Band minimum with anisotropic spin–orbit coupling, in a hexagonal lattice with plane group p3m1

A spin-½ particle in the infinite plane has H = p² + 0.8 p₁σy − 0.4 p₂σx + V, where p₁ and p₂ are the components of −i∇ along ∇x and across it (on the side of ∇y), and

V = −0.3 C₁ + 0.4 C₂ − 0.1 C₃
C₁ = cos x + cos y + cos(x − y)
C₂ = sin x − sin y − sin(x − y)
C₃ = cos(3x − 2y) + cos(3x − y) + cos(2x − 3y) + cos(2x + y) + cos(x − 3y) + cos(x + 2y)

The coordinates are the phases bᵢ·r of the cell's reciprocal basis, so ∇² = ∂x² + ∂x∂y + ∂y², with energies in units of ħ²b₁²/2m. Reciprocal vectors G = (h, j) have integer entries, and |G|² = h² + hj + j². Bound its least energy E₁ over all Bloch vectors.

Bounds are rounded outwards (lower ones down, upper ones up), and squared distances are rounded up. Percentages come from the printed numbers.

Term by term V ≥ −(0.3×3 + 0.4×3 + 0.1×6) = −2.7, and subdividing the cell proves V ≥ v = −1.51. First bound E₀, the least energy of p² + V, whose eigenfunction is positive and so fully symmetric.

function | t = p² | mean square
f₁ = 1 | 0 | 1
f₂ = cos x + cos y + cos(x − y) | 1 | 3/2
f₃ = sin x − sin y − sin(x − y) | 1 | 3/2
f₄ = cos(2x − y) + cos(x − 2y) + cos(x + y) | 3 | 3/2
f₅ = cos 2x + cos 2y + cos(2x − 2y) | 4 | 3/2
f₆ = sin 2x − sin 2y − sin(2x − 2y) | 4 | 3/2
f₇ = cos(3x − 2y) + cos(3x − y) + cos(2x − 3y) + cos(2x + y) + cos(x − 3y) + cos(x + 2y) | 7 | 3
f₈ = sin(3x − 2y) − sin(3x − y) + sin(2x − 3y) − sin(2x + y) − sin(x − 3y) + sin(x + 2y) | 7 | 3
f₉ = sin 3x − sin 3y − sin(3x − 3y) | 9 | 3/2
f₁₀ = sin(4x − 3y) − sin(4x − y) + sin(3x − 4y) − sin(3x + y) − sin(x − 4y) + sin(x + 3y) | 13 | 3

C₁f₁ = f₂
C₂f₁ = f₃
C₃f₁ = f₇
Vf₁ = −0.3 f₂ + 0.4 f₃ − 0.1 f₇
C₁f₃ = −f₃ + (1/2) f₆
C₂f₃ = (3/2) f₁ − f₂ + f₄ − (1/2) f₅
C₃f₃ = f₆ + (1/2) f₈ − f₉ − (1/2) f₁₀
Vf₃ = 0.6 f₁ − 0.4 f₂ + 0.3 f₃ + 0.4 f₄ − 0.2 f₅ − 0.25 f₆ − 0.05 f₈ + 0.1 f₉ + 0.05 f₁₀

Orthogonal to f₁ and f₃, p² + V ≥ t + v ≥ 1 − 1.51 = −0.51. So E = −0.715 is a lower bound if the Schur complement of p² + V − E on f₁ and f₃ is nonnegative. Each other function lowers that by at most the product of its couplings over t + v − E, which leaves [[a, b], [b, c]], with
a = 0.715 − 0.135/0.205 − 0.03/6.205 ≥ 0.0516
c = 3.0225 − 0.24/0.205 − 0.24/2.205 − 0.15375/3.205 − 0.0075/6.205 − 0.015/8.205 − 0.0075/12.205 ≥ 1.6913
|b| = |0.6 − 0.18/0.205| ≤ 0.2781
As a > 0 and ac ≥ b², E₀ ≥ −0.715. From above, f₁ + u f₃ has energy (1.2 u + 1.95 u²)/(1 + 1.5 u²), and u = −0.27 gives E₀ ≤ −0.163. More functions give −0.2491 ≤ E₀ ≤ −0.2490.

Without V the least energy is min [p² − 0.8 |p|] = −0.16, so E₁ ≥ −1.670. Multiplying the minimizing spinor plane wave by that eigenfunction gives E₁ ≤ E₀ − 0.16 ≤ −0.409. Completing squares, H = (p₁ + 0.4σy)² + (p₂ − 0.2σx)² − 0.2 + V. A gauge field, even a matrix one, can't bring the kinetic energy below that of the spinor's modulus, so this diamagnetic inequality gives E₁ ≥ E₀ − 0.2 ≥ −0.450. Or give a share s of p² to the spin terms and the rest to V, and add the two parts' least energies. These rows include the best of s = 0.1, 0.2, …, 0.9:

s | spin part ≥ | lattice part ≥ | E₁ ≥
0.3 | −0.534 | −0.315 | −0.849
0.5 | −0.320 | −0.390 | −0.710
0.7 | −0.229 | −0.535 | −0.764

V's symmetries that keep the two axes, with the spin turned to match, and time reversal leave 1/4 of the zone, a quadrilateral with corners Γ = (0, 0), M = (1/2, 0), K = (1/3, 1/3) and K′ = (−1/3, 2/3). Keep 146 spinor waves, and use H ≥ p² − 0.8 |p| − 1.51 on the rest, with |p| ≥ |G| − max |k|, in a Schur complement at energy 0.4, to get a lower matrix. Cut the domain into cells, and let μ be the lower matrix's least eigenvalue at k, which is at most the lowest band there. For any point c, μ − |k − c|² is concave in k, so its least value at the corners bounds the whole cell. With rounded entries, eight triangles give E₁ ≥ −0.438:

corners | μ there | c | squared distance to c | least difference
(−1/6, 1/3), (−1/12, 5/12), K′ | −0.343, −0.347, −0.398 | (−0.3, 0.61) | 0.058, 0.043, 0.003 | −0.401
(−1/6, 1/3), (1/6, 1/6), (−1/12, 5/12) | −0.343, −0.397, −0.347 | (0.11, 0.2) | 0.058, 0.003, 0.043 | −0.401
(−1/12, 5/12), (0, 1/2), K′ | −0.347, −0.338, −0.398 | (−0.29, 0.64) | 0.047, 0.064, 0.002 | −0.402
Γ, (1/6, 1/6), (−1/6, 1/3) | −0.319, −0.397, −0.343 | (0.11, 0.2) | 0.075, 0.003, 0.058 | −0.401
Γ, M, (1/6, 1/6) | −0.319, −0.412, −0.397 | (0.34, 0) | 0.116, 0.026, 0.029 | −0.438
(1/6, 1/6), (0, 1/2), (−1/12, 5/12) | −0.397, −0.338, −0.347 | (0.14, 0.22) | 0.003, 0.059, 0.045 | −0.400
(1/6, 1/6), K, (0, 1/2) | −0.397, −0.398, −0.338 | (0.25, 0.25) | 0.021, 0.021, 0.063 | −0.419
(1/6, 1/6), M, K | −0.397, −0.412, −0.398 | (0.36, 0.14) | 0.033, 0.020, 0.033 | −0.432

Ritz's value at (25/64, 7/64), found by the bisection below, gives E₁ ≤ −0.418424. The slack is the distance to the best upper bound, as a share of E₀ − E₁ ≈ 0.169. Now bisect the worst cell repeatedly, each half keeping its parent's bound if that is better. Here the corner values and distances aren't rounded.

method | E₁ ≥ | slack | time
diamagnetic | −0.450 | 19% | –
sharing, s = 0.5 | −0.710 | 173% | –
two triangles | −0.489 | 42% | 26 ms
eight triangles | −0.436 | 10% | 0.2 s
30 triangles | −0.41925 | 0.49% | 0.6 s
120 triangles | −0.418461 | 0.022% | 3.6 s

So −0.418461 ≤ E₁ ≤ −0.418424. At Γ the band is at least −0.319, so the minimum isn't there. The spin terms gain between 1.05 and 1.06 times what they do without V. At other couplings:

spin–orbit terms times | E₀ − E₁ | without V | a near-best k
0.5 | [0.042, 0.043] | 0.040 | (0.20, 0)
1 | [0.169, 0.170] | 0.160 | (0.39, 0.11)
1.5 | [0.376, 0.378] | 0.360 | (0.42, 0.14)